Which orbitals give the best lower bound from a few operators: one C=C bond of methyl vinyl ether with its O–C3–C4–H9 dihedral at 180°

Methyl vinyl ether (C₃H₆O, SMILES COC=C, with its heavy atoms numbered from the left), with its O–C3–C4–H9 dihedral at 180°. Bond lengths in Å: C3–C4 1.32. We keep 4 electrons in 4 localized RHF/6-31G orbitals, and freeze the other 28. Filled in the mean field: 1 = σ(C3–C4), 2 = π(C3–C4). Empty: 3 = π*(C3–C4), 4 = σ*(C3–C4).

Let a_p and b_p remove an up and a down electron from orbital p, and E_pq = a_p†a_q + b_p†b_q. Then H = Σ h_pq E_pq + ½ Σ (pq|rs) (E_pq E_rs − δ_qr E_ps) is defined by these rounded integrals, with h_pq = h_qp and (pq|rs) = (qp|rs) = (rs|pq). Any others are set to zero. That can drop small repulsion integrals, apart from their mean field, which we add to h. With that and the rounding, this H is only a model of the active space. Energies are in millihartree.
h11 = −2630, h22 = −1808, h33 = −1525, h44 = −1289, h14 = −6, h23 = −13
(11|11) = 764, (11|22) = 517, (11|33) = 516, (11|44) = 683, (22|22) = 455, (22|33) = 461, (22|44) = 499, (33|33) = 493, (33|44) = 520, (44|44) = 665
(12|12) = 65, (13|13) = 25, (14|14) = 144, (23|23) = 137, (24|24) = 28, (34|34) = 40
(11|14) = 10, (11|23) = 10, (22|14) = −2, (22|23) = −3, (33|14) = 13, (33|23) = 16, (44|14) = 3, (44|23) = 3
(12|13) = 4, (12|34) = 47, (13|24) = 26, (13|34) = 4, (14|23) = 107

E₀ is the lowest energy of this finite-basis H for 4 electrons with total spin 0. ⟨H⟩ is linear in the moments γ_pq = ⟨E_pq⟩ and Γ(pq|rs) = ⟨E_pq E_rs⟩ − δ_qr γ_ps, the spin-free one- and two-electron reduced density matrices (RDMs). As H is real, we can take the state to be real, with γ_pq = γ_qp and Γ(pq|rs) = Γ(rs|pq) = Γ(qp|sr). Minimizing ⟨H⟩ over all values of the moments that meet a chosen set of necessary conditions is a semidefinite program, and gives a lower bound (the variational 2-RDM method, or bootstrap).

Our operators are the excitations E_pq, the triplet excitations M_pq = √6 b_p†a_q, the singlet pairs S_pq = b_q a_p + b_p a_q, the triplet pairs T_pq = √6 a_q a_p, the hole pairs S† and T†, and c_p = √2 a_p and c†. The square roots only clear fractions. Averaging a state over all directions of its spin leaves γ and Γ unchanged, so we always do so, for trial states too. Then γ and Γ determine the averages of our operators' products. Normal ordering gives
⟨E_pq†E_rs⟩ = δ_pr γ_qs + Γ(qp|rs)
⟨M_pq†M_rs⟩ = 3δ_pr γ_qs − Γ(qp|rs) − 2Γ(qs|rp)
⟨S_pq†S_rs⟩ = Γ(pr|qs) + Γ(ps|qr)
For holes, add 2δ_pq w_rs + 2δ_rs w_pq − δ_ps w_rq − δ_rq w_ps to each Γ(pq|rs), where w = δ − γ.

The N-representability conditions that we impose are:
- Sum rules, two for the number of electrons and one for the total spin: Σ γ_pp = 4, Σ_r Γ(pq|rr) = 3γ_pq and Σ_r Γ(pr|rq) = 0.
- Box bounds: 0 ≤ γ_pp ≤ 2, 0 ≤ Γ(pp|qq) ≤ 4, and any other γ is within ±1 and Γ within ±2.
- ⟨A†A⟩ ≥ 0 for each single operator A above.
- The square O†O has ⟨O†O⟩ ≥ 0 for every real combination O of the operators in a chosen basis, so that their moment matrix ⟨A†B⟩ is positive semidefinite. It has a block for each type of operator, and the constant 1 counts as type E. Complete blocks give the P (S, T), Q (S†, T†) and G (E, M) conditions.

This H is small enough to diagonalize, so we do that first. To make a trial state, we take the main kets of the exact lowest state, and optimize and round their amplitudes. This trial state, which we don't normalize, gives an upper bound. In its kets, pq creates the singlet pair a_p†b_q† + a_q†b_p†, and pp creates a_p†b_p†.
ψ = 200|11 22⟩ − 35|11 33⟩ − 10|22 44⟩ − 6|14 23⟩ + 5|12 34⟩ − 3|11 44⟩ + 3|33 44⟩
Its energy is U ≈ −5767.650, and its correlation energy, counted from its first ket, is 49. The orbitals hold 1.99, 1.93, 0.07 and 0.01 electrons. By the gap we mean U minus the lower bound, and by a gain or loss a rise or fall of the lower bound. We also solve with complete blocks beforehand, and use that bound and E₀ to judge our progress and decide when to stop.

We start with an empty basis. The bound is then −8293.

A complete block is the same condition in any orbitals, but a few operators are not, and nor are the box bounds. We add up to 20 operators in these orbitals, and then start again in atom-centred orbitals that span the same space. To set that budget, we made a first run in each set of orbitals, not shown here. Each could go past 12 operators while its gap was still large, but had to stop once it had 24 or more. They added 20 and 26 respectively, and the second was cut off with its gap still large. We took the smallest number, but at least 12. At each step we look for single operators or small groups that would rule out the current minimizer, and shortlist them, mainly by cheap estimates that use ψ. We try each candidate by solving again, and keep the one that raises the bound most per operator. Those that we show or work through are picked afterwards: the winner, and a sample that favours large gains and violations. Choices are made before rounding, and ties or very near ties are broken arbitrarily. Gains, losses and computed bounds follow from the rounded gaps, so a very small gain or loss shows as zero. Moments, matrix entries, weights and other diagnostics are each rounded from unrounded values, so they can disagree in the last digits, or show as zero when small. Numbers are computed in floating point unless they are called proved. Proved bounds are rounded outwards, and the windows between them come from the printed numbers, as do percentages. By the minimizer we mean the optimal moments, taken near their analytic centre if they aren't unique.

The dual solution is a certificate: it writes ⟨H⟩ as the bound plus nonnegative terms, such as weighted squares. A term's slack is its value in ψ, so the slacks add up to the gap and show where the bound, or ψ, falls short. In a tight certificate, an operator's square can therefore have a large weight only if the operator nearly annihilates ψ. A certificate's split into squares isn't unique, so squares that we quote in different places can come from different splits.

Step 1. The gap is 2525. We try 22 candidates, and show 13.
Terms with most slack, taking at most one from each block: 214(2 + Γ(14|32)) has 436; 214(2 + Γ(14|23)) has 393.
(a) The minimizer has Γ(14|23) = −2 (−0.17 in ψ; coefficient 214 in ⟨H⟩, counting every term with this moment), Γ(13|24) = −2 (0.01 in ψ; coefficient 52 in ⟨H⟩), γ11 = 2, γ44 = 0, Γ(11|33) = 0, Γ(13|31) = 0, Γ(22|44) = 0 and Γ(24|42) = 0. For O = M24 − 0.6 M31,
⟨O†O⟩ = [3γ44 − 2Γ(22|44) − Γ(24|42)] + 0.36[3γ11 − 2Γ(11|33) − Γ(13|31)] + 1.2[Γ(13|24) + 2Γ(14|23)] = 0.00 + 2.16 − 7.20 = −5.04, against 1.7 in ψ.
Adding M24 and M31 would constrain Γ(14|23) and Γ(13|24), whose box-bound terms have slack 393 + 105 = 498. They gain 363.
(b) The minimizer has Γ(14|32) = −2 (0.04 in ψ; coefficient 214 in ⟨H⟩), Γ(23|23) = −2 (−0.34 in ψ; coefficient 137 in ⟨H⟩), γ22 = 2, γ33 = 0, Γ(14|41) = 0 and Γ(23|32) = 0. For O = E14 + E23 + 0.7 E32,
⟨O†O⟩ = [γ44 + Γ(14|41)] + [γ33 + Γ(23|32)] + 0.49[γ22 + Γ(23|32)] + 2Γ(14|32) + 1.4Γ(14|23) + 1.4Γ(23|23) = 0.00 + 0.00 + 0.98 − 4.00 − 2.80 − 2.80 = −8.62, against 0.41 in ψ.
Adding E14, E23 and E32 would constrain Γ(14|32), Γ(14|23) and Γ(23|23), whose box-bound terms have slack 436 + 393 + 228 = 1057. They gain 1071.
(c) The minimizer has Γ(12|34) = −2 (−0.03 in ψ; coefficient 94 in ⟨H⟩), Γ(11|44) = 0 and Γ(22|33) = 0. For O = M14 − M23,
⟨O†O⟩ = [3γ44 − 2Γ(11|44) − Γ(14|41)] + [3γ33 − 2Γ(22|33) − Γ(23|32)] + 2[2Γ(12|34) + Γ(14|32)] = 0.00 + 0.00 − 12.00 = −12.00, against 0.1 in ψ.
Adding M14 and M23 would constrain Γ(14|32) and Γ(12|34), whose box-bound terms have slack 436 + 185 = 621. They gain 282.
Gains from other candidates: E14 and E23 → 428; E14, E23 and E41 → 1043; M12 and M34 → 156; M13, M21 and M24 → 346; M13, M24 and M34 → 306; M13 and M34 → 16; M14 and M32 → 153; M21 and M34 → 590; S13 and S24 → 376; S13† and S24† → 376.
We keep E14, E23 and E32. To see why E23 and E32 go together, note that E23|11 33⟩ = E32|11 22⟩. These kets have amplitudes −35 and 200 in ψ, so they cancel in E23 + 0.17 E32. Its square averages to 0.014 in ψ, against 0.073 for E23 alone. The new certificate has E32 in the square of E14 + 0.64 E23 + 0.27 E32, with weight 393, and its cross terms with E32 supply all of the coefficient 214 of Γ(14|23) in ⟨H⟩.

Step 2. The gap is 1454. We try 22 candidates, and show 11.
Terms with most slack: 144(2 + Γ(14|14)) has 273; 94(2 + Γ(12|43)) has 188.
(a) The minimizer has Γ(14|14) = −2 (−0.10 in ψ; coefficient 144 in ⟨H⟩), γ11 = 1.99, γ44 = 0.01 and Γ(14|41) = 0.01. For O = E14 + 0.6 E41,
⟨O†O⟩ = [γ44 + Γ(14|41)] + 0.36[γ11 + Γ(14|41)] + 1.2Γ(14|14) = 0.02 + 0.72 − 2.40 = −1.66, against 0.61 in ψ.
Adding E41 would constrain Γ(14|14), whose box-bound term has slack 273. It gains 280.
(b) The minimizer has Γ(13|42) = −2 (0.00 in ψ; coefficient 52 in ⟨H⟩), Γ(12|43) = −2 (0.00 in ψ; coefficient 94 in ⟨H⟩), Γ(11|44) = 0.01, Γ(22|33) = 0.06 and Γ(23|32) = 0.06. For O = S14 + S23,
⟨O†O⟩ = [Γ(11|44) + Γ(14|41)] + [Γ(22|33) + Γ(23|32)] + 2[Γ(12|43) + Γ(13|42)] = 0.02 + 0.12 − 8.00 = −7.86, against 0.02 in ψ.
Adding S14 and S23 would constrain Γ(12|43) and Γ(13|42), whose box-bound terms have slack 188 + 104 = 292. They gain 205.
(c) The minimizer has Γ(14|33) = −2 (0.00 in ψ; coefficient 26 in ⟨H⟩), γ33 = 0.06 and Γ(33|33) = 0. For O = E14 + E33,
⟨O†O⟩ = [γ44 + Γ(14|41)] + [γ33 + Γ(33|33)] + 2Γ(14|33) = 0.02 + 0.06 − 4.00 = −3.92, against 0.15 in ψ.
Adding E33 would constrain Γ(14|33) and Γ(23|33), whose box-bound terms have slack 44 + 39 = 83. It gains 89.
Gains from other candidates: E22 → 48; E44 → 18; M12 and M13 → 30; M13 and M24 → 281; M14 and M44 → 12; S11, S33 and S44 → 391; S11† and S44† → 265; S14† and S23† → 205.
We keep E41, which moves an electron from σ(C3–C4) to σ*(C3–C4). The new certificate has E41 in the square of E14 + 0.37 E23 + 0.18 E32 + 0.12 E41, with weight 588, and its cross terms with E41 supply all of the coefficient 144 of Γ(14|14) in ⟨H⟩.

Step 3. The gap is 1174. We try 22 candidates, and show 9.
(a) The minimizer has Γ(34|34) = −2 (0.01 in ψ; coefficient 40 in ⟨H⟩), Γ(12|43) = −2 (0.00 in ψ; coefficient 94 in ⟨H⟩), Γ(12|34) = −2 (−0.03 in ψ; coefficient 94 in ⟨H⟩), γ22 = 1.92, γ33 = 0.08, γ44 = 0.02, Γ(12|21) = −1.92 and Γ(34|43) = −0.02. For O = E12 + E34 + E43,
⟨O†O⟩ = [γ22 + Γ(12|21)] + [γ44 + Γ(34|43)] + [γ33 + Γ(34|43)] + 2Γ(12|43) + 2Γ(12|34) + 2Γ(34|34) = 0.00 + 0.00 + 0.06 − 4.00 − 4.00 − 4.00 = −11.94, against less than 0.1 in ψ.
Adding E12, E34 and E43 would constrain Γ(12|43), Γ(12|34) and Γ(34|34), whose box-bound terms have slack 188 + 185 + 80 = 453. They gain 453, though none of them helps alone.
(b) The minimizer has Γ(14|44) = 2 (0.00 in ψ; coefficient 6 in ⟨H⟩), Γ(14|41) = 0.02 and Γ(44|44) = 0. For O = E14 − E44,
⟨O†O⟩ = [γ44 + Γ(14|41)] + [γ44 + Γ(44|44)] − 2Γ(14|44) = 0.04 + 0.02 − 4.00 = −3.94, against 0.04 in ψ.
Adding E44 would constrain Γ(14|44) and Γ(23|44), whose box-bound terms have slack 7 + 5 = 12. It gains 27. The new minimizer satisfies this square mainly by moving Γ(14|44) from 2 to 0.03.
Gains from other candidates: E33 → 88; M12 and M34 → 155; M13 and M24 → 280; S13 and S24 → 178; S14 and S23 → 204; S14† and S23† → 204; T13 and T24 → 183.
We keep E12, E34 and E43. Since E43 takes an electron from the nearly empty π*(C3–C4), it nearly annihilates ψ, and its square averages to only 0.071 there. The new certificate has E43 in the square of E12 + 0.43 E34 + 0.43 E43, with weight 110, and its cross terms with E43 supply all of the coefficient 94 of Γ(12|34) in ⟨H⟩.

In tables, O combines the new operators, and perhaps some already in the basis, so that its square has a negative average at the minimizer.

Steps 4 to 14, showing only what we keep:
step | gap | add | O | ⟨O†O⟩ | in ψ | gain
4 | 721 | E21 | E12 + E21 | −3.9 | 0.09 | 129
5 | 592 | E33 | E14 + E33 | −3.9 | 0.15 | 88
6 | 504 | E31 | E12 + E21 + E31 | −6.1 | 2.0 | 56
7 | 448 | E24 | E24 + E34 | −3.1 | 0.02 | 142
8 | 306 | E13 | E13 + E24 | −4.0 | <0.01 | 157
9 | 149.1 | E42 | E24 + 0.6 E42 | −1.7 | 0.66 | 57.5
10 | 91.6 | E44 | E14 − E44 | −3.9 | 0.04 | 56.2
11 | 35.4 | M14, M23, M32 | M23 + 0.4 M14 − 0.3 M32 | −0.72 | 0.088 | 19.0
12 | 16.42 | M41 | M14 − 0.1 M41 | −0.040 | 0.018 | 3.51
13 | 12.91 | E22 | E23 − 0.2 E22 + 0.2 E32 | −0.22 | 0.17 | 2.09
14 | 10.82 | 1 | E33 + 0.93 E22 − 1.9 | −0.030 | 0.0026 | 5.58

With 20 operators added, the bound is −5772.89 and the gap is 5.24.

The sum-of-squares certificate for the conditions that we chose, rounded to rational numbers and verified in exact arithmetic, proves E₀ ≥ −5772.90. These are some of its main squares:
weight | operator | slack
532 | E14 + 0.28 E23 + 0.13 E32 + 0.08 E41 + … | 0.3
219 | E33 + E22 + 0.05 E23 − 2 + … | 0.2
164 | E23 + 0.18 E32 + 0.07 E41 + 0.13 + … | 0.4
Note that E14|14 23⟩ = 2 E32|11 22⟩ and E14|12 34⟩ = −E32|11 22⟩. In ψ, |14 23⟩, |12 34⟩ and |11 22⟩ have amplitudes −6, 5 and 200, so they cancel in E14 + 0.085 E32. Its square averages to 0.0049 in ψ, against 0.019 for E14 alone.
The sum E22 + E33 counts the electrons in π(C3–C4) and π*(C3–C4) together, and that number fluctuates much less than its parts: its variance is 0.0009 in ψ, against 0.12 for E33 alone.
Since E23 takes an electron from the nearly empty π*(C3–C4), it nearly annihilates ψ, and its square averages to only 0.073 there.

With the trial state, we have proved −5772.90 ≤ E₀ ≤ −5767.65, a window of 5.25, or 11% of ψ's correlation energy. Our earlier diagonalization gave E₀ ≈ −5768.04, so the lower bound is off by 4.86 and the upper by 0.39.

Now take atom-centred orbitals. In terms of the first set of orbitals χ, they are:
1 = sp(C3→C4) ≈ 0.72χ1 + 0.70χ4
2 = sp(C4→C3) ≈ 0.70χ1 − 0.72χ4
3 = p(C3) ≈ 0.69χ2 + 0.73χ3
4 = p(C4) ≈ 0.73χ2 − 0.69χ3
The integrals are rounded afresh, so E₀ may change a little:
h11 = −1985, h22 = −1934, h33 = −1671, h44 = −1663, h12 = −670, h34 = −142
(11|11) = 858, (11|22) = 554, (11|33) = 633, (11|44) = 404, (22|22) = 829, (22|33) = 407, (22|44) = 608, (33|33) = 620, (33|44) = 330, (44|44) = 591
(12|12) = 16, (13|13) = 79, (14|14) = 3, (23|23) = 3, (24|24) = 72, (34|34) = 6
(11|12) = 24, (11|34) = −5, (22|12) = 25, (22|34) = −3, (33|12) = 3, (33|34) = −11, (44|12) = 3, (44|34) = −7
(12|34) = 6, (13|14) = 7, (13|23) = 6, (13|24) = 24, (14|23) = 3, (14|24) = 5, (23|24) = 7

As before, we first diagonalize H, solve with complete blocks, and make a trial state:
ψ = 100|12 34⟩ + 88|11 34⟩ + 85|22 34⟩ + 79|11 44⟩ + 70|12 44⟩ + 67|22 33⟩ + 62|12 33⟩ + 50|22 44⟩ + 47|11 33⟩ + 7|13 24⟩ − 4|11 22⟩
Its energy is U ≈ −5766.190, and its correlation energy, counted from the determinant of its most occupied natural orbitals, is 49. The orbitals hold 1.03, 0.98, 0.96 and 1.04 electrons, each rounded separately.

With the same starting basis, the bound is −7223.

Step 1. The gap is 1457. We try 22 candidates, and show 12.
Terms with most slack: 79(2 + Γ(13|13)) has 158; 72(2 + Γ(24|24)) has 144; 48(2 + Γ(13|24)) has 96.
(a) The minimizer has Γ(22|34) = −2 (0.90 in ψ; coefficient −6 in ⟨H⟩), γ33 = 1, γ34 = 1, γ44 = 1, Γ(22|33) = 2, Γ(22|44) = 0, Γ(23|32) = −1, Γ(23|42) = −2 and Γ(24|42) = 0. For O = M23 − 0.8 M24,
⟨O†O⟩ = [3γ33 − 2Γ(22|33) − Γ(23|32)] + 0.64[3γ44 − 2Γ(22|44) − Γ(24|42)] − 1.6[3γ34 − 2Γ(22|34) − Γ(23|42)] = 0.00 + 1.92 − 14.40 = −12.48, against 0.2 in ψ.
Adding M23 and M24 would constrain γ34, Γ(23|42) and Γ(22|34), whose box-bound terms have slack 23 + 16 + 12 = 51. They gain 34.
(b) The minimizer has Γ(13|13) = −2 (−0.01 in ψ; coefficient 79 in ⟨H⟩), Γ(11|11) = 0 and Γ(33|33) = 0. For O = S11 + S33,
⟨O†O⟩ = 2Γ(11|11) + 2Γ(33|33) + 4Γ(13|13) = 0.00 + 0.00 − 8.00 = −8.00, against 1.5 in ψ.
Adding S11 and S33 would constrain Γ(13|13), whose box-bound term has slack 158. They gain 158.
Gains from other candidates: E13 and E31 → 79; M13 and M31 → 79; M14, M23 and M24 → 106; M14, M24 and M32 → 137; M14, M24 and M41 → 63; M23 and M41 → 72; S22 and S44 → 144; S11† and S33† → 158; S12†, S22† and S44† → 170; S22† and S44† → 144.
We keep S11 and S33. The new certificate has S11 in the square of S11 + 0.74 S33, with weight 27, and its cross terms with S11 supply all of the coefficient 79 of Γ(13|13) in ⟨H⟩.

Step 2. The gap is 1299. We try 23 candidates, and show 13.
(a) The minimizer has Γ(12|12) = −2 (0.44 in ψ; coefficient 16 in ⟨H⟩), Γ(14|14) = −2 (0.00 in ψ; coefficient 3 in ⟨H⟩), Γ(24|24) = −2 (−0.01 in ψ; coefficient 72 in ⟨H⟩), Γ(11|11) = 0, Γ(22|22) = 0 and Γ(44|44) = 0. For O = S11 + S22 + S44,
⟨O†O⟩ = 2Γ(11|11) + 2Γ(22|22) + 2Γ(44|44) + 4Γ(12|12) + 4Γ(14|14) + 4Γ(24|24) = 0.00 + 0.00 + 0.00 − 8.00 − 8.00 − 8.00 = −24.00, against 4.3 in ψ.
Adding S22 and S44 would constrain Γ(24|24), Γ(12|12), Γ(34|34), Γ(23|23) and Γ(14|14), whose box-bound terms have slack 144 + 39 + 14 + 6 + 6 = 209. They gain 200, and separately they gain 38 and 18.
(b) The minimizer has Γ(13|24) = −2 (0.01 in ψ; coefficient 48 in ⟨H⟩), γ11 = 1, γ44 = 1, Γ(13|31) = 0 and Γ(24|42) = 0. For O = E24 + E31,
⟨O†O⟩ = [γ44 + Γ(24|42)] + [γ11 + Γ(13|31)] + 2Γ(13|24) = 1.00 + 1.00 − 4.00 = −2.00, against 1.1 in ψ.
Adding E24 and E31 would constrain Γ(13|24), whose box-bound term has slack 96. They gain 48.
(c) The minimizer has γ22 = 1. For O = E24 + E42,
⟨O†O⟩ = [γ44 + Γ(24|42)] + [γ22 + Γ(24|42)] + 2Γ(24|24) = 1.00 + 1.00 − 4.00 = −2.00, against 1.0 in ψ.
Adding E24 and E42 would constrain Γ(24|24), whose box-bound term has slack 144. They gain 72.
Gains from other candidates: E12, E33 and E34 → 109; E13 and E24 → 48; M12 and M34 → 96; M14 and M32 → 72; M21 and M43 → 96; S12, S22 and S44 → 275; S22 → 38; S34 → 83; S44 → 18; S22† and S44† → 144.
We keep S22 and S44. The new certificate has S22 in the square of S22 + 0.63 S44 + 0.14 S11 + 0.03 S33, with weight 28, and its cross terms with S22 supply all of the coefficient 72 of Γ(24|24) in ⟨H⟩.

Step 3. The gap is 1099. We try 22 candidates, and show 11.
(a) The minimizer has Γ(12|22) = −2 (0.48 in ψ; coefficient 50 in ⟨H⟩), Γ(13|23) = −2 (0.00 in ψ; coefficient 12 in ⟨H⟩), Γ(11|22) = 1, Γ(12|21) = 1, Γ(22|22) = 0, Γ(23|23) = 0 and Γ(33|33) = 0. For O = S12 + 0.8 S22 + 0.8 S33,
⟨O†O⟩ = [Γ(11|22) + Γ(12|21)] + 1.28Γ(22|22) + 1.28Γ(33|33) + 3.2Γ(12|22) + 3.2Γ(13|23) + 2.56Γ(23|23) = 2.00 + 0.00 + 0.00 − 6.40 − 6.40 + 0.00 = −10.80, against 3.5 in ψ.
Adding S12 would constrain Γ(13|23), Γ(14|24) and Γ(12|22), whose box-bound terms have slack 24 + 20 + 5 = 49. It gains 75.
(b) The minimizer has Γ(13|42) = −2 (−0.48 in ψ; coefficient 48 in ⟨H⟩), Γ(12|43) = −2 (1.02 in ψ; coefficient 12 in ⟨H⟩), γ22 = 1, γ44 = 1, Γ(33|44) = 1 and Γ(34|43) = 1. For O = M12 − M34,
⟨O†O⟩ = [3γ22 − 2Γ(11|22) − Γ(12|21)] + [3γ44 − 2Γ(33|44) − Γ(34|43)] + 2[Γ(12|43) + 2Γ(13|42)] = 0.00 + 0.00 − 12.00 = −12.00, against 2.5 in ψ.
Adding M12 and M34 would constrain Γ(13|42) and Γ(12|43), whose box-bound terms have slack 73 + 36 = 109. They gain 96.
(c) The minimizer has Γ(13|14) = −2 (−0.01 in ψ; coefficient 14 in ⟨H⟩), Γ(23|24) = −2 (−0.01 in ψ; coefficient 14 in ⟨H⟩), Γ(11|11) = 0 and Γ(12|12) = 0. For O = S34 + 0.8 S11 + 0.8 S22,
⟨O†O⟩ = [Γ(33|44) + Γ(34|43)] + 1.28Γ(11|11) + 1.28Γ(22|22) + 3.2Γ(13|14) + 3.2Γ(23|24) + 2.56Γ(12|12) = 2.00 + 0.00 + 0.00 − 6.40 − 6.40 + 0.00 = −10.80, against 3.6 in ψ.
Adding S34 would constrain Γ(13|14), Γ(23|24), Γ(33|34) and Γ(34|44), whose box-bound terms have slack 28 + 28 + 25 + 12 = 93. It gains 152.
Gains from other candidates: E13 and E24 → 48; E13 and E42 → 48; E24 and E31 → 48; E31 and E42 → 48; M14, M23 and M24 → 106; M14 and M32 → 72; M21 and M43 → 96; S14† and S23† → 36.
We keep S34, which takes a singlet pair from p(C3) and p(C4). The operator S34 − S44 takes an electron from the antibonding combination of p(C3) and p(C4), φ3 − φ4 (where φ_p is orbital p), which holds only 0.07 electrons. So its square averages to only 0.11 in ψ, against 1.3 for S34 alone. The new certificate has S34 in the square of S33 + 0.73 S44 − 0.47 S11 − 0.47 S22 − 0.27 S34, with weight 27, and its cross terms with S34 supply all of the coefficient 14 of Γ(23|24) in ⟨H⟩.

Step 4. The gap is 947. We try 22 candidates, and show 10.
(a) The minimizer has Γ(13|42) = −2 (−0.48 in ψ; coefficient 48 in ⟨H⟩), Γ(12|43) = −2 (1.02 in ψ; coefficient 12 in ⟨H⟩), γ22 = 1.00, γ44 = 1.00, Γ(11|22) = 0.99, Γ(12|21) = 0.99, Γ(33|44) = 0.99 and Γ(34|43) = 0.99. For O = M12 − M34,
⟨O†O⟩ = [3γ22 − 2Γ(11|22) − Γ(12|21)] + [3γ44 − 2Γ(33|44) − Γ(34|43)] + 2[Γ(12|43) + 2Γ(13|42)] = 0.03 + 0.03 − 12.00 = −11.94, against 2.5 in ψ.
Adding M12 and M34 would constrain Γ(13|42) and Γ(12|43), whose box-bound terms have slack 73 + 36 = 109. They gain 95.
(b) The minimizer has Γ(12|22) = −2 (0.48 in ψ; coefficient 50 in ⟨H⟩), Γ(13|23) = −2 (0.00 in ψ; coefficient 12 in ⟨H⟩), Γ(22|22) = 0.01, Γ(23|23) = −0.01 and Γ(33|33) = 0.01. For O = S12 + 0.8 S22 + 0.8 S33,
⟨O†O⟩ = [Γ(11|22) + Γ(12|21)] + 1.28Γ(22|22) + 1.28Γ(33|33) + 3.2Γ(12|22) + 3.2Γ(13|23) + 2.56Γ(23|23) = 1.98 + 0.01 + 0.01 − 6.40 − 6.40 − 0.03 = −10.83, against 3.5 in ψ.
Adding S12 would constrain Γ(13|24), Γ(13|23), Γ(14|24), Γ(14|23) and Γ(12|22), whose box-bound terms have slack 96 + 24 + 20 + 12 + 5 = 157. It gains 89.
(c) The minimizer has Γ(12|43) = −2 (1.02 in ψ; coefficient 12 in ⟨H⟩) and Γ(13|42) = −2 (−0.48 in ψ; coefficient 48 in ⟨H⟩). For A = S14† and B = S23†,
⟨A†A⟩ = 2 − γ11 − γ44 + Γ(11|44) + Γ(14|41) = 1.00
⟨A†B⟩ = Γ(12|43) + Γ(13|42) = −4, ⟨B†B⟩ = 2 − γ22 − γ33 + Γ(22|33) + Γ(23|32) = 1.00
So O = A + B has ⟨O†O⟩ = −6.0, against 2.2 in ψ.
Adding S14† and S23† would constrain Γ(13|42) and Γ(12|43), whose box-bound terms have slack 73 + 36 = 109. They gain 36.
Gains from other candidates: E13 and E24 → 48; E22 and E33 → 43; E24 and E31 → 48; M21 and M22 → 6; M21, M22 and M43 → 101; M21 and M43 → 95; M23 and M41 → 72.
We keep S12, which takes a singlet pair from sp(C3→C4) and sp(C4→C3). The new certificate has S12 in the square of S22 + 0.94 S11 + 0.51 S12 + 0.37 S33 + …, with weight 16, and its cross terms with S12 supply 32 of the coefficient 50 of Γ(12|22) in ⟨H⟩.

Step 5. The gap is 858. We try 22 candidates, and show 10.
The off-diagonal moments that lower the minimizer's energy most, relative to ψ, are Γ(13|24) = −2 (0.01 in ψ; coefficient 48 in ⟨H⟩), Γ(13|42) = −2 (−0.48 in ψ; coefficient 48 in ⟨H⟩), Γ(12|43) = −2 (1.02 in ψ; coefficient 12 in ⟨H⟩) and Γ(12|34) = −2 (0.83 in ψ; coefficient 12 in ⟨H⟩).
add | O | ⟨O†O⟩ | in ψ | gain
E13, E24 | E13 + E24 | −2.0 | 0.03 | 48
M12, M21, M43, M44 | M43 − 0.8 M12 − 0.8 M21 − 0.8 M44 | −36 | 0.2 | 193
M12, M34 | M12 − M34 | −12 | 2.5 | 96
M21, M43 | M21 − M43 | −12 | 2.4 | 96
M21, M43, M44 | M21 − 0.9 M43 + 0.7 M44 | −20 | 1.6 | 171
M23, M41 | M23 − M41 | −8.0 | 2.7 | 57
M32, M41 | M32 − M41 | −12 | 5.2 | 36
S13, S14, S23, S24 | S24 − 0.9 S14 + 0.8 S13 − 0.5 S23 | −18 | <0.1 | 381
S14, S23 | S14 + S23 | −6.0 | 2.2 | 36
S14†, S23† | S14† + S23† | −6.0 | 2.2 | 36
We keep S13, S14, S23 and S24. The operator S14 − S24 takes an electron from the antibonding combination of sp(C3→C4) and sp(C4→C3), φ1 − φ2, which holds only 0.013 electrons. So its square averages to only 0.019 in ψ, against 0.61 for S14 alone. The new certificate has S14 in the square of S24 − 0.7 S14 + 0.53 S13 − 0.25 S23, with weight 136, and its cross terms with S14 supply all of the coefficient 48 of Γ(13|42) in ⟨H⟩.

Step 6, showing only what we keep:
step | gap | add | O | ⟨O†O⟩ | in ψ | gain
6 | 477 | M14, M32 | M14 − M32 | −4.5 | 2.8 | 88

Step 7. The gap is 389. We try 22 candidates, and show 5.
Slack in each block or other part of the certificate, leaving out any that rounds to zero: box bounds 66, single operators 202, M 59, S 62.
Terms with most slack: the square of M14 − 0.96 M32 with weight 22 has 59; the square of T24† with weight 32 has 46; the square of T13 with weight 32 has 46.
Off the diagonal, the energy is lowered most by Γ(13|42) = −1.88 (−0.48 in ψ; coefficient 48 in ⟨H⟩), Γ(13|13) = −0.56 (−0.01 in ψ; coefficient 79 in ⟨H⟩), Γ(24|24) = −0.56 (−0.01 in ψ; coefficient 72 in ⟨H⟩) and Γ(12|34) = −1.94 (0.83 in ψ; coefficient 12 in ⟨H⟩).
Gains from some candidates: E13 and E24 → 30; M24 → 18; T13 and T14 → 8; T14 and T23 → 31; T13†, T23† and T24† → 20.
A larger group can help where its members can't. So when progress is slow, we may also add many of a block's operators at once, and repeatedly drop those that the certificate needs least. Of the groups along the way that are small enough for one step (never over 14) and keep over 15% of the gain that the pruning starts with, we take the one that gains most per operator. Blocks that are hardly violated or lack fewer than four operators are left out. A dash means that the operators added gain too little to be worth pruning, or that pruning left no such group.
block | lowest eigenvalue if complete | missing operators | gain from all | group left by pruning | its gain | per operator
E | −3.5 | 17 | 384 | 1, E13, E21, E22, E23, E43, E44 | 227 | 32
M | −5.8 | 14 | 301 | M12, M13, M21, M22, M23, M33, M43 | 190 | 27
S† | −2.8 | 10 | 82 | S11†, S13†, S22†, S23† | 45 | 11
T | −5.0 | 6 | 211 | T13, T14, T23, T24 | 205 | 51
T† | −5.0 | 6 | 211 | T13†, T14†, T23†, T24† | 205 | 51
c† | −0.021 | 4 | 6 | – | – | –
We keep T13†, T14†, T23† and T24†.

Steps 8 to 10, showing only what we keep:
step | gap | add | O | ⟨O†O⟩ | in ψ | gain
8 | 183.6 | M42 | M14 − 0.8 M32 − 0.8 M42 | −2.7 | 1.6 | 33.7
9 | 149.9 | E13, E23 | E23 + 0.7 E13 | −0.74 | 0.065 | 34.0
10 | 115.9 | E42 | E13 + E42 | −1.7 | 0.93 | 13.5

With 20 operators added, the bound is −5868.6 and the gap is 102.4.

The sum-of-squares certificate for the conditions that we chose, rounded to rational numbers and verified in exact arithmetic, proves E₀ ≥ −5868.6. These are some of its main squares:
weight | operator | slack
150 | S11 − 0.69 S12 + 0.13 S33 + 0.03 S22 + … | 15
142 | T13† + 0.77 T23† − 0.07 T14† + … | 17
123 | T24† + 0.73 T14† + … | 16

With the trial state, we have proved −5868.6 ≤ E₀ ≤ −5766.1, a window of 102.5, or 2.1 times ψ's correlation energy. Our earlier diagonalization gave E₀ ≈ −5766.4, so the lower bound is off by 102.2 and the upper by 0.3.

Each set of orbitals has its own trial state, and complete blocks would leave them gaps of 1.381 and 1.250. So to compare them, we give how far each gap is above that:
operators added, at most | localized orbitals | atom-centred orbitals
0 | 2524 | 1456
4 | 1173 | 1098
8 | 591 | 857
12 | 147.7 | 388
16 | 34.0 | 182.3
20 | 3.86 | 101.1